Lattice gas on the breathing pyrochlore lattice, with V₁, V₂, V₃, V₄ and V₄′

The infinite breathing pyrochlore lattice has sites (0,0,0), (2,2,0), (2,0,2), (0,2,2), repeated with periods (5,5,0), (5,0,5) and (0,5,5), with metric R² = x² + y² + z². Each site has an occupation n = 0 or 1, and H = Σ V nᵢnⱼ, counting each pair once, with couplings labelled by symmetry class.

class | R² | example | pairs per site
1 | 8 | (0,0,0) to (2,2,0) | 3/2
2 | 18 | (−3,−3,0) to (0,0,0) | 3/2
3 | 38 | (0,0,0) to (5,−3,2) | 6
4 | 50 | (0,0,0) to (−5,5,0) | 3
4′ | 50 | (0,0,0) to (5,5,0) | 3

Bound the least energy per site E₀ at each density θ from 0 to 1/2, for (V₁, V₂, V₃, V₄, V₄′) = (6, −3, 1, 1, 1), (6, 2, −2, 1, 1), (10, 3, 2, −1, −1) and (−3, 2, 2, 1, −1).

With spatial averages θ = ⟨n⟩ and P = ⟨nᵢnⱼ⟩, the energy per site is E = (3/2)V₁P₁ + (3/2)V₂P₂ + 6V₃P₃ + 3V₄P₄ + 3V₄′P₄′. An inequality that holds in every state of a small cluster can be averaged over all the cluster's symmetry images. That makes it a linear constraint on these moments in any configuration, periodic or not. Below, a, b, c, … are the values on a cluster's sites, in order, and brackets give the classes of their pairs. Coexisting domains of two structures attain the chord between their points (θ, E). Kanamori's method proves a chord to be E₀ by writing E minus the chord as a sum of nonnegative terms.

For (6, −3, 1, 1, 1), E = 9P₁ − (9/2)P₂ + 6P₃ + 3P₄ + 3P₄′. A search of periodic cells suggests these structures, with moments (θ, P₁, P₂, P₃, P₄, P₄′):
I: the empty lattice; (0, 0, 0, 0, 0, 0); E = 0
II: particles only at (0,−3,−3), (−3,0,−3), (−3,−3,0), (0,0,0), with periods (10,0,0), (0,10,0), (0,0,10) (16-site cell, space group P-43m); (1/4, 0, 1/4, 0, 0, 0); E = −9/8
III: particles only where y ≡ 0, 7 mod 10 (8-site cell, space group P-4m2); (1/2, 1/6, 1/2, 1/6, 1/6, 1/6); E = 5/4

On the pair a (−3,−3,0), b (0,0,0) [in class 2], L₁ = ⟨a(1−b)⟩ = θ − P₂ ≥ 0.
Chord I–II is exact, as E + (9/2)θ = (9/2)L₁ + 9P₁ + 6P₃ + 3P₄ + 3P₄′ ≥ 0.
On the triangle a (−3,−3,0), b (0,0,0), c (2,0,2) [bc in class 1; ab in 2; ac in 3], the integer N = a−b+c has ⟨N⟩ = θ and ⟨N²⟩ = 3θ − 2P₁ − 2P₂ + 2P₃, so N(N−1) ≥ 0 gives L₂ = θ − P₁ − P₂ + P₃ ≥ 0.
On (−3,0,−3), (0,0,0), (−5,5,0) [ab in 2; ac in 3; bc in 4], (b+c−a)(b+c−a−1) ≥ 0 gives L₃ = θ − P₂ − P₃ + P₄ ≥ 0.
On the tetrahedron a (0,0,0), b (−5,5,0), c (0,2,2), d (−5,0,5) [ac in 1; bc, cd in 3; ab, ad, bd in 4], N = a+b+c+d has ⟨N⟩ = 4θ and ⟨N²⟩ = 4θ + 2P₁ + 4P₃ + 6P₄, so (N−1)(N−2) ≥ 0 gives L₄ = 1 − 4θ + P₁ + 2P₃ + 3P₄ ≥ 0.
On the tetrahedron a (0,0,0), b (5,5,0), c (2,0,2), d (0,2,2) [ac, ad, cd in 1; bc, bd in 3; ab in 4′], N = a+b+c+d has ⟨N⟩ = 4θ and ⟨N²⟩ = 4θ + 6P₁ + 4P₃ + 2P₄′, so (N−1)(N−2) ≥ 0 gives L₅ = 1 − 4θ + 3P₁ + 2P₃ + P₄′ ≥ 0.
Chord II–III is exact, as E − ((19/2)θ − 7/2) = (5/2)L₁ + (1/2)L₂ + (3/2)L₃ + (1/2)L₄ + 3L₅ ≥ 0.

So at chemical potential μ the ground state has θ = 1/4 for −9/2 < μ < 19/2. A linear program at fixed θ also bounds E₀, starting from the range that the one-site moment leaves each term alone (Fréchet's inequalities). The table gives its bound at the θ of II and III as larger clusters are admitted, and the worst gap there, relative to the 23/8 by which III beats a random arrangement with the same θ, which has E = 33/8.

θ | 1/4 | 1/2 | gap
each term alone (Fréchet) | −9/8 | −9/4 | 122%
plus L on ≤ 3 sites | −9/8 | −9/4 | 122%
plus L on ≤ 4 sites | −9/8 | 5/4 | 0

For (6, 2, −2, 1, 1), E = 9P₁ + 3P₂ − 12P₃ + 3P₄ + 3P₄′. The candidates are:
I: θ = 0, E = 0
IV: particles only at (5,2,−3), (0,0,0), (−3,5,2), (2,−3,5), with periods (10,0,0), (0,10,0), (0,0,10) (16-site cell, space group P2₁3); (1/4, 0, 0, 1/8, 0, 0); E = −3/2
V: particles only where 2x + y ≡ 0, 6, 7, 9 mod 10 (8-site cell, space group C222₁); (1/2, 1/6, 1/6, 1/3, 1/6, 1/6); E = −1

On (0,0,0), (2,2,0), (5,−3,2) [ab in 1; ac, bc in 3], (a+b−c)(a+b−c−1) ≥ 0 gives L₆ = θ + P₁ − 2P₃ ≥ 0.
Chord I–IV is exact, as E + 6θ = 6L₆ + 3P₁ + 3P₂ + 3P₄ + 3P₄′ ≥ 0.
On (−5,2,−3), (−3,−3,0), (0,0,0) [bc in 2; ab, ac in 3], (b+c−a)(b+c−a−1) ≥ 0 gives L₇ = θ + P₂ − 2P₃ ≥ 0.
On the regular tetrahedron a (0,0,0), b (−5,5,0), c (−5,0,5), d (0,5,5) [ab, ac, bc in 4; ad, bd, cd in 4′], N = a+b+c+d has ⟨N⟩ = 4θ and ⟨N²⟩ = 4θ + 6P₄ + 6P₄′, so (N−1)(N−2) ≥ 0 gives L₈ = 1 − 4θ + 3P₄ + 3P₄′ ≥ 0.
On the regular tetrahedron a (0,0,0), b (2,2,0), c (2,0,2), d (0,2,2) [all pairs in class 1], N = a+b+c+d has ⟨N⟩ = 4θ and ⟨N²⟩ = 4θ + 12P₁, so (N−1)(N−2) ≥ 0 gives L₉ = 1 − 4θ + 6P₁ ≥ 0.
Chord IV–V is exact, as E − (2θ − 2) = 3L₆ + 3L₇ + L₈ + L₉ ≥ 0.
So θ = 1/4 for −6 < μ < 2. At θ = 1/2 the linear program's bound, with Fréchet's inequalities always kept, drops from −1 to −5/3 without L₆, −3/2 without L₇, −11/6 without L₈ and −11/7 without L₉. No other single L matters there.

For (10, 3, 2, −1, −1), E = 15P₁ + (9/2)P₂ + 12P₃ − 3P₄ − 3P₄′. The candidates are:
I: θ = 0, E = 0
VI: particles only where x + z ≡ 4 mod 5 (4-site cell, space group R3m); (1/4, 0, 0, 0, 1/4, 1/4); E = −3/2
VII: particles only where z ≡ 0 mod 5 (4-site cell, space group Imm2); (1/2, 1/6, 1/6, 1/6, 1/2, 1/2); E = 9/4

On (0,0,0), (−5,5,0) [in class 4], L₁₀ = ⟨b(1−a)⟩ = θ − P₄ ≥ 0.
On (0,0,0), (5,5,0), (2,0,2) [ac in 1; bc in 3; ab in 4′], (b+c−a)(b+c−a−1) ≥ 0 gives L₁₁ = θ − P₁ + P₃ − P₄′ ≥ 0.
Chord I–VI is exact, as E + 6θ = 3L₁₀ + 3L₁₁ + 18P₁ + (9/2)P₂ + 9P₃ ≥ 0.
On the tetrahedron a (−3,−3,0), b (0,0,0), c (2,0,2), d (0,2,2) [bc, bd, cd in 1; ab in 2; ac, ad in 3], N = a+b+c+d has ⟨N⟩ = 4θ and ⟨N²⟩ = 4θ + 6P₁ + 2P₂ + 4P₃, so (N−1)(N−2) ≥ 0 gives L₁₂ = 1 − 4θ + 3P₁ + P₂ + 2P₃ ≥ 0.
Chord VI–VII is exact, as E − (15θ − 21/4) = (3/4)L₉ + 3L₁₀ + 3L₁₁ + (9/2)L₁₂ ≥ 0.
So θ = 1/4 for −6 < μ < 15. At θ = 1/2 the linear program's bound drops from 9/4 to 39/20 without L₉, 15/8 without L₁₁ and 1/2 without L₁₂. No other single L matters there.

For (−3, 2, 2, 1, −1), E = −(9/2)P₁ + 3P₂ + 12P₃ + 3P₄ − 3P₄′. The candidates are:
I: θ = 0, E = 0
VIII: particles only at (0,0,0), (2,2,0), (2,0,2), (0,2,2), with periods (10,0,0), (0,10,0), (0,0,10) (16-site cell, space group P-43m); (1/4, 1/4, 0, 0, 0, 0); E = −9/8
IX: particles only where y ≡ 0 mod 2 (8-site cell, space group P-4m2); (1/2, 1/2, 1/6, 1/6, 1/6, 1/6); E = 1/4

Chord I–VIII is exact, as E + (9/2)θ = (9/2)L₁₁ + 3P₂ + (15/2)P₃ + 3P₄ + (3/2)P₄′ ≥ 0.
On the tetrahedron a (0,−3,−3), b (−3,0,−3), c (−5,−5,0), d (0,0,0) [ab, ad, bd in 2; ac, bc in 3; cd in 4′], N = a+b+c+d has ⟨N⟩ = 4θ and ⟨N²⟩ = 4θ + 6P₂ + 4P₃ + 2P₄′, so (N−1)(N−2) ≥ 0 gives L₁₃ = 1 − 4θ + 3P₂ + 2P₃ + P₄′ ≥ 0.
On a (0,−3,−3), b (5,−5,0), c (0,0,0), d (5,−3,2), e (2,0,2) [bd, ce in 1; ac, de in 2; ab, ae, be, cd in 3; ad, bc in 4], N = a+b−c−d+e has ⟨N⟩ = θ and ⟨N²⟩ = 5θ − 4P₁ − 4P₂ + 8P₃ − 4P₄, so N(N−1) ≥ 0 gives L₁₄ = θ − P₁ − P₂ + 2P₃ − P₄ ≥ 0.
On a (0,0,0), b (2,2,0), c (5,5,0), d (2,0,2), e (5,0,5), f (0,5,5) [ab, ad, bd in 1; bc, de in 2; be, bf, cd, df in 3; ce, cf, ef in 4; ac, ae, af in 4′], N = b+c+d+e+f−a has ⟨N⟩ = 4θ and ⟨N²⟩ = 6θ − 2P₁ + 4P₂ + 8P₃ + 6P₄ − 6P₄′, so (N−1)(N−2) ≥ 0 gives L₁₅ = 1 − 3θ − P₁ + 2P₂ + 4P₃ + 3P₄ − 3P₄′ ≥ 0.
Chord VIII–IX is exact, as E − ((11/2)θ − 5/2) = (2/5)L₈ + (6/5)L₁₁ + (33/40)L₁₃ + (81/40)L₁₄ + (51/40)L₁₅ ≥ 0.
So θ = 1/4 for −9/2 < μ < 11/2. At θ = 1/2 the linear program's bound drops from 1/4 to −1/4 without L₁₃, −1/8 without L₁₄ and −27/164 without L₁₅. No other single L matters there.

The searches whose results were kept took 0.06 s, with candidate clusters and inequalities already listed.